The form factor and mean inverse radius of an electron screened by a frozen 1s cloud, for l = 1

One particle moves in the 3D continuum with H = −½∇² + V, where V = −5/r + (−1/r − 11/2) exp(−11r). Its lowest state with angular momentum l = 1 is ψ, with energy E₀. Enclose the form factor F = ⟨sin(qr)/(qr)⟩ at q = 3/2 and the mean inverse radius ⟨1/r⟩, using trial functions that are r exp(−κr) times a polynomial of n terms. Bounds are rounded outwards. Widths are taken from the printed bounds; other table entries, intermediate steps and diagnostics use unrounded values.

The bound τ is rounded up, except where it multiplies another number. The table's energies E are rounded up too.

The cloud's potential is positive, so V ≥ −6/r, and the second l = 1 level is at least that Coulomb problem's, β = −2.

Take the radial trial function φ = g = r exp(−8r/3). Averages over the density g²r² are [rᵏ exp(−μr)] = (131072/729)(k + 4)!/(16/3 + μ)^(k + 5). Hφ = hg, with h = 1/(3r) − 32/9 + (−1/r − 11/2) exp(−11r). So E = [h] ≈ 4/9 − 32/9 − 0.01515774 − 0.02041654 ≈ −3.1467, and [h²] ≈ 9.93466, which before rounding leaves the variance σ² ≈ 0.033029. By Temple and Eckart, φ's angle to ψ has tan θ ≤ τ = σ/(β − E) = 0.18174/1.1467 ≈ 0.1585.

Expanding ⟨ψ|A|φ⟩ about either state shows that their means differ by at most τ(Δ + Δ_ψ), where Δ and Δ_ψ are the standard deviations of A in φ and ψ. For A = sin(3r/2)/(3r/2), φ has ⟨A⟩ ≈ 0.6791 and ⟨A²⟩ ≈ 0.51502, so Δ = 0.2319. The gap limits ψ's spread: Aψ's excited part has the energy ½⟨A′²⟩, so Δ_ψ² ≤ ⟨A′²⟩/(2(β − E)) ≤ 0.4953², as |A′| ≤ 3/4. So ⟨A⟩ ≤ 0.6791 + 0.1585×(0.2319 + 0.4953) ≈ 0.7944, and likewise ⟨A⟩ ≥ 0.563.

For A = 1/r, φ has ⟨A⟩ = 4/3 ≈ 1.333 and ⟨A²⟩ = 64/27, so Δ = 0.7698. For l = 1, the kinetic energy T obeys T/2 − 6/r ≥ −9, so T ≤ 2(H + 9), and Hardy's 1/r² ≤ 8T/9 gives Δ_ψ² ≤ 10.41 − ⟨A⟩² ≤ 3.042², with the lower bound found next. So ⟨A⟩ ≤ 1.333 + 0.1585×(0.7698 + 3.042) ≈ 1.938. From below, A ≥ 0 is enough (Weinhold): ⟨A⟩ ≥ ⟨ψ|A|φ⟩²/1.333 ≥ (1.333 − 0.1585×0.7698)²/(1.333(1 + τ²)) ≈ 1.073.

Each row takes the round κ with the least τ, in a range set by a numerical estimate of ⟨r⟩, with round coefficients up to n = 2 and Ritz vectors beyond, all evaluated in exact rationals. The times leave out the search:
n | κ | ms | E | σ | τ | F in φ | in ψ | ⟨1/r⟩ in φ | in ψ
1 | 8/3 | 0.6 | −3.14668 | 0.182 | 0.159 | 0.6791 | [0.563, 0.795] | 1.333 | [1.07, 1.94]
2 | 8/3 | 1 | −3.15353 | 0.150 | 0.130 | 0.6612 | [0.565, 0.757] | 1.288 | [1.08, 1.78]
3 | 3 | 2 | −3.15457 | 0.0773 | 0.0670 | 0.6516 | [0.602, 0.702] | 1.271 | [1.16, 1.53]
4 | no smaller τ found | – | – | – | – | – | – | – | –
6 | 7/2 | 6 | −3.15464 | 0.0193 | 0.0167 | 0.6516 | [0.639, 0.664] | 1.271 | [1.246, 1.334]
8 | 11/3 | 9 | −3.15464 | 0.00215 | 0.00187 | 0.6516 | [0.6502, 0.6530] | 1.2713 | [1.2684, 1.2782]
12 | 9/2 | 19 | −3.15464 | 0.000469 | 0.000407 | 0.65160 | [0.65129, 0.65190] | 1.2713 | [1.2706, 1.2728]

The last intervals are 0.094% and 0.17% of their middles wide. Finite differences (uncertified) give F = 0.6516 and ⟨1/r⟩ = 1.271, and the rest of the spectrum from −1.4, so β keeps 66% of the gap. The worked φ's true tan θ is 0.058, against 0.16. For F, the true Δ_ψ is 0.247, against the last row's bound of 0.494.